A lower bound from overlapping impurity models for a 12-site piece of the triangular lattice in the Hubbard model

The sites, with one orbital each, lie on a triangular grid:

   1   2   3   4   5
 6       7       8   9
  10  11          12

The 16 nearest-neighbour bonds are 1–2–3–4–5, 8–9, 10–11, 1–6, 2–7, 3–7, 4–8, 5–8, 5–9, 6–10, 7–11, 8–12 and 9–12. The Hamiltonian is H = −Σ tᵢⱼhᵢⱼ + U Σ nᵢ↑nᵢ↓, where hᵢⱼ = Σσ (c†ᵢσ cⱼσ + h.c.) hops along a bond. The hopping tᵢⱼ is 1.5 on 2–3 and 3–7, and 1 on the other bonds, with U = 2.

We bound E₀, the lowest energy of this finite lattice model with 14 electrons, by writing H as small impurity models plus free electrons.

Bounds are rounded outwards (lower ones down, upper ones up). Gaps and their percentages come from the printed numbers.

The one-electron levels are −3.195, −2.792, −1.550, −1, −0.665, 0.300, 0.658, 1, 1.374, 1.575, 2 and 2.294, so 14 free electrons close a shell below a gap of 0.342. The best determinant found, which breaks spin symmetry with |n↑ − n↓| up to 0.39, gives −8.137 and a Lanczos vector of spin 0 over 627,264 determinants gives E₀ ≤ −8.823. The difference, 0.686, serves as the correlation energy.

Let P be the spin-summed density matrix of free electrons at a temperature τ. For τ = 1, the best of seven tried for single sites, the chemical potential is 0.68 and the occupations, each rounded from its full value, are 1.96, 1.94, 1.81, 1.68, 1.58, 1.19, 1.01, 0.84, 0.66, 0.58, 0.42 and 0.33. In P, site i is tied to just one other orbital, its bath fᵢ ∝ Σ Pᵢⱼcⱼ over j ≠ i. Since 2n↑n↓ = (n − 1)² + (n − 1), we take from H, for each site, the two-orbital piece (nᵢ − 1)² − vΣσ(c†ᵢσfᵢσ + h.c.) + a(nᵢ − 1) + b(Σσ f†ᵢσfᵢσ − 1), with fᵢ normalized. What remains has no interaction, and the lowest energies of all the parts add up to a lower bound, although the fᵢ overlap. A piece's lowest energy is taken over all electron numbers. Below, fᵢ is row i of 100P, rounded and without its smallest entries, for the first of the equivalent sites; v, a and b are tuned; and the slack is the piece's mean in the symmetry-averaged trial state less its bound.

sites | fᵢ ∝ | v | a | b | energy ≥ | slack
1, 11 | 38c₆ + 36c₂ − 6c₃ − 6c₇ − 4c₁₀ − 3c₁₁ − 2c₄ | 0.57 | −1.04 | −0.4 | −0.8178 | 0.057
2, 7 | 45c₃ + 36c₁ + 27c₇ − 6c₄ − 6c₁₁ − 3c₆ − 3c₁₀ | 0.61 | −0.63 | −0.51 | −0.8222 | 0.148
3 | 45c₂ + 45c₇ + 33c₄ − 6c₁ − 6c₁₁ − 3c₅ − 3c₈ − 2c₉ | 0.8 | −0.79 | −0.72 | −1.1804 | 0.056
4 | 33c₃ + 32c₅ + 31c₈ − 11c₉ − 7c₁₂ − 6c₂ − 6c₇ − 2c₁ − 2c₁₁ | 0.57 | −0.88 | −0.42 | −0.7816 | 0.060
5 | 32c₄ + 31c₉ + 28c₈ − 12c₁₂ − 3c₃ | 0.61 | −0.92 | −0.46 | −0.8571 | 0.036
6, 10 | 38c₁ + 38c₁₀ − 4c₁₁ − 3c₂ − 3c₇ | 0.53 | −0.89 | −0.38 | −0.7189 | 0.116
8 | 33c₁₂ + 31c₄ + 28c₅ + 27c₉ − 3c₃ | 0.8 | −0.72 | −0.73 | −1.1764 | 0.057
9 | 33c₁₂ + 31c₅ + 27c₈ − 11c₄ − 2c₃ | 0.62 | −0.92 | −0.47 | −0.8733 | 0.044
12 | 33c₈ + 33c₉ − 12c₅ − 7c₄ | 0.49 | −0.92 | −0.34 | −0.6632 | 0.031

The 12 pieces add up to at least −10.2498. H's one-body matrix less theirs has eigenvalues e = 0.283, 0.887, 0.969, 1.218, 1.256, 1.260, 1.265 (twice), 1.481, 1.717, 2.106 and 2.283, and the remainder is Σ e(n − 1) over those orbitals, plus (U/2)(14 − 12) = 2. With 14 electrons Σ e(n − 1) is at least −1.715, so E₀ ≥ 2 − 1.715 − 10.2498 = −9.9648. The 12 pieces' slacks add up to 0.926, which is 81% of the 1.1418 between this and the upper bound. The pieces take so much hopping that the gap at the Fermi level shrinks from 0.342 to almost nothing in the remainder.

With P unrounded, τ sets how far the baths reach. A piece can also be a bond with its baths (orthogonalized to it and each other), any one-body terms and tuned shares of U. Each bound is found and verified in about 0.2 s for sites and 1.4 s for bonds, and gaps are shares of the correlation energy.

τ | neighbours' share of Σ Pᵢⱼ², i ≠ j | E₀ ≥ from 12 sites | gap | E₀ ≥ from 16 bonds | gap
0.1 | 78% | −10.449 | 237% | −9.343 | 76%
0.2 | 82% | −10.281 | 213% | −9.438 | 90%
0.3 | 85% | −10.191 | 199% | −9.456 | 92%
0.5 | 90% | −10.026 | 175% | −9.440 | 90%
0.7 | 94% | −9.924 | 160% | −9.428 | 88%
1 | 97% | −9.898 | 157% | −9.440 | 90%
2 | 99% | −9.945 | 164% | −9.512 | 100%

Without baths, the bounds and gaps are −12.335 (512%) for sites, −11.405 (376%) for bonds, −10.261 (210%) for triples and −9.612 (115%) for connected sets of four. At best, −9.343 ≤ E₀ ≤ −8.823. At other U, the best of those temperatures give:

U | best determinant | E₀ ≤ | τ | E₀ ≥ from sites | gap | τ | E₀ ≥ from bonds | gap
0.5 | −14.3744 | −14.4190 | 0.1 | −14.6073 | 422% | 0.1 | −14.4872 | 153%
1 | −12.276 | −12.455 | 0.1 | −13.010 | 310% | 0.1 | −12.636 | 101%
4 | −1.059 | −2.561 | 1 | −4.511 | 130% | 1 | −3.666 | 74%
8 | 8.941 | 7.582 | 2 | 4.629 | 217% | 1 | 6.022 | 115%